Lower bounds from spin-reflection positivity for a complete bipartite graph of 2 and 6 sites in the attractive Hubbard model

The eight sites have one orbital each, and the 12 bonds are 2–3, 1–3, 1–4, 1–5, 1–6, 1–7, 1–8, 2–4, 2–5, 2–6, 2–7 and 2–8. The Hamiltonian is H = −t Σ hᵢⱼ + U Σ nᵢ↑nᵢ↓, where hᵢⱼ = Σσ (c†ᵢσ cⱼσ + h.c.) hops along a bond. Here t = 1 and U = −6, so energies are in units of t.

E(N) is the lowest energy of this finite lattice model with N electrons. We certify E(8) and its even neighbours.

Bounds are rounded outwards (lower ones down, upper ones up), unless marked ≈. Differences and percentages come from the printed numbers.

Every multiplet of 8 electrons has a state with four of each spin. Its amplitudes form a 70×70 matrix W, indexed by the up and down occupations a and b. H acts as L(W) = TW + WT + D∘W, where T is the one-body operator for four spinless fermions, ∘ multiplies entries and D(a, b) = −6a·b. So D is minus a Gram matrix.

Replacing a Hermitian W by |W| can't raise that term and changes no other, so some lowest state has W₀ ⪰ 0 (Lieb). If W ≻ 0 and L(W) ⪰ eW, then E(8) tr(W₀W) = tr(W₀L(W)) ≥ e tr(W₀W). This matrix form of Barta's bound needs only 70×70 factorizations for 4,900 amplitudes. The one-electron levels are ±3.464 and 0 (six times). W = 1 has L(W) = 2T − 24, so the lowest four give e ≈ 2×(−3.464) − 24 = −30.928. The best determinant found gives −26.53738 and a converged Lanczos vector −27.53418. Errors below are measured from the latter, as shares of the correlation energy between the two, 0.99680.

The matrix exp(−βT) is a number-projected BCS state, and multiplying its entries by exp(−gD), a Gutzwiller factor, keeps it positive. With tr W² = 1 and δ = 10⁻⁷ added to the diagonal, the largest e and the Rayleigh quotient bracket E(8) (a dash is below −100):

β | g = 0 | g = 0.05 | g = 0.1 | g = 0.2 | g = 0.3
0.15 | [−28.7, −26.87] | [−29.2, −26.3] | [−29.6, −25.8] | [−30.1, −25.1] | [−30.5, −24.6]
0.3 | [−31.8, −27.469] | [−28.10, −27.34] | [−28.7, −26.92] | [−29.5, −25.9] | [−30.1, −25.1]
0.4 | [−45, −27.30] | [−27.96, −27.504] | [−28.22, −27.26] | [−29.2, −26.2] | [−29.9, −25.3]
0.7 | [–, −26.56] | [−34.1, −27.34] | [−28.28, −27.516] | [−28.8, −26.78] | [−29.6, −25.7]
1.5 | [–, −25.9] | [−41, −27.04] | [−31.1, −27.478] | [−28.6, −26.99] | [−29.5, −25.9]
3 | [–, −25.9] | [−42, −27.01] | [−31.3, −27.471] | [−28.6, −27.00] | [−29.5, −25.9]

The best lower bound here, at β = 0.4 and g = 0.05, errs by 43%, and the best upper bound, at β = 0.7 and g = 0.1, by 1.8%. Lanczos vectors grown from W = 1 needn't be positive, so δ is tuned for their lower bounds.

steps | least eigenvalue of W | δ | E(8) ≥ | error | E(8) ≤ | error
4 | 0.03 | 0.01 | −27.73 | 20% | −27.524 | 1.0%

After 5 Lanczos steps, W's eigenvalues begin 0.206, 0.206, 0.206, 0.206 and 0.206. With δ = 10⁻⁷ it proves −27.53420 ≤ E(8) ≤ −27.53418, in <0.01 s. Other sectors go the same way.

N | size of W | free electrons | E(N) ≥ | E(N) ≤ | E(N) − E(N − 2)
2 | 8 | −6.928 | −8.9653 | −8.9652 | –
4 | 28 | −6.928 | −15.5342 | −15.5341 | [−6.5690, −6.5688]
6 | 56 | −6.928 | −21.5342 | −21.5341 | [−6.0001, −5.9999]
8 | 70 | −6.928 | −27.5342 | −27.5341 | [−6.0001, −5.9999]
10 | 56 | −6.928 | −33.5342 | −33.5341 | [−6.0001, −5.9999]
12 | 28 | −6.928 | −39.5342 | −39.5341 | [−6.0001, −5.9999]

So at N = 8 the next pair costs −0.0002 to 0.0002 more than the last, against 0.000 for free electrons.